Is there a gap in a chain of 4 species with biased exchange?

Each site of an infinite chain has the states |0⟩, |1⟩, |2⟩, |3⟩, and H = Σhᵢ, where hᵢ acts on 2 consecutive sites as P₁ + P₂ + P₃ + P₄ + P₅ + P₆ + (1/2)P₇, with orthogonal projectors on
P₁: 2|01⟩ − 3|10⟩
P₂: |02⟩ − 3|20⟩
P₃: 3|03⟩ − |30⟩
P₄: |12⟩ − 2|21⟩
P₅: 2|13⟩ − 3|31⟩
P₆: |23⟩ − 4|32⟩
P₇: the span of |11⟩, |22⟩, |33⟩
Bound Δ, the infimum of the positive spectrum over all finite defects and domain walls between zero-energy states.

All bounds are rounded outwards (lower ones down, upper ones up).

The moves conserve the counts N(1), N(2) and N(3). Up to period 3, the repeating pattern on which no term acts is 0.

Upper bounds. H maps a finite defect in such patterns only to other shapes and positions of it, and any positive level among these is at least Δ (z is the Bloch phase per step, tried at ±1). A search of hundreds of defects for low levels gave these examples:
- …000 2 000… only hops, in steps of 1. On it 10H = 10 − 3z − 3z⁻¹. At z = 1 this is 2/5.
- …000 1 000… only hops, in steps of 1. On it 13H = 13 − 6z − 6z⁻¹. At z = 1 this is 1/13.
- …000 23 000… reaches more than 1000 shapes. Keeping 3, 10, 40, 200, 1000 of them, always adding the narrowest neighbour (widths up to 3, 6, 21, 101, 501), and minimizing ⟨H²⟩/⟨H⟩, which ignores zero modes, gives Δ ≤ 0.237, 0.0338, 0.0326, 0.0326, 0.0326, the last at z = 1.

On 3 sites, h₁+h₂ splits the strings on which it acts into connected classes. Those with the lowest nonzero levels are:
011 101 110 (and 2 more with this spectrum): [[21,−12,0], [−12,26,−12], [0,−12,31]]/26, characteristic polynomial (x − 1)(676x² − 1352x + 363), eigenvalues (26 − √313)/26, 1, (26 + √313)/26
013 031 103 130 301 310: [[80,−60,−60,0,0,0], [−60,207,0,0,−39,0], [−60,0,207,−39,0,0], [0,0,−39,53,0,−60], [0,−39,0,0,53,−60], [0,0,0,−60,−60,180]]/130, characteristic polynomial x(x − 2)(338x² − 676x + 189)², eigenvalues 0, (26 − √298)/26 (×2), (26 + √298)/26 (×2), 2
022 202 220 (and 1 more with this spectrum): [[6,−3,0], [−3,10,−3], [0,−3,14]]/10, characteristic polynomial (x − 1)(50x² − 100x + 33), eigenvalues (10 − √34)/10, 1, (10 + √34)/10
023 032 203 230 302 320: [[27,−40,−51,0,0,0], [−40,313,0,0,−51,0], [−51,0,306,−51,0,0], [0,0,−51,27,0,−40], [0,−51,0,0,34,−51], [0,0,0,−40,−51,313]]/170, characteristic polynomial x(x − 2)(1700x² − 3400x + 403)², eigenvalues 0, 0.127 (×2), 1.87 (×2), 2
112 121 211 (and 1 more with this spectrum): [[7,−4,0], [−4,10,−4], [0,−4,13]]/10, characteristic polynomial (x − 1)(100x² − 200x + 59), eigenvalues (10 − √41)/10, 1, (10 + √41)/10

Lower bounds. Let εₘ be the least nonzero level of m consecutive terms with open ends. Terms more than 1 apart commute, so their products are ≥ 0, and ‖h‖ ≤ 1. Squaring the block and adding its translates, as Knabe did, then gives Δ ≥ (mεₘ − 1)/(m − 1), which no length below makes positive. A semidefinite program also looks for a γ for which H² − γH splits into positive m-term pieces and positive distant products, so Δ ≥ γ.
m | largest matrix | εₘ ≥ | in the class of | unknowns in the program | γ | seconds
2 | 6 | 0.1265 | 023 | 9 | fails (≈ −0.75) | 0.03
3 | 24 | 0.0421 | 0023 | 126 | fails (≈ −0.10) | 0.09
4 | 60 | 0.0257 | 00123 | 1413 | fails (≈ −0.0047) | 2
5 | 180 | 0.0183 | 000123 | – | not run | 0.3

So Δ ≤ 0.0326, and none of these lower bounds is positive.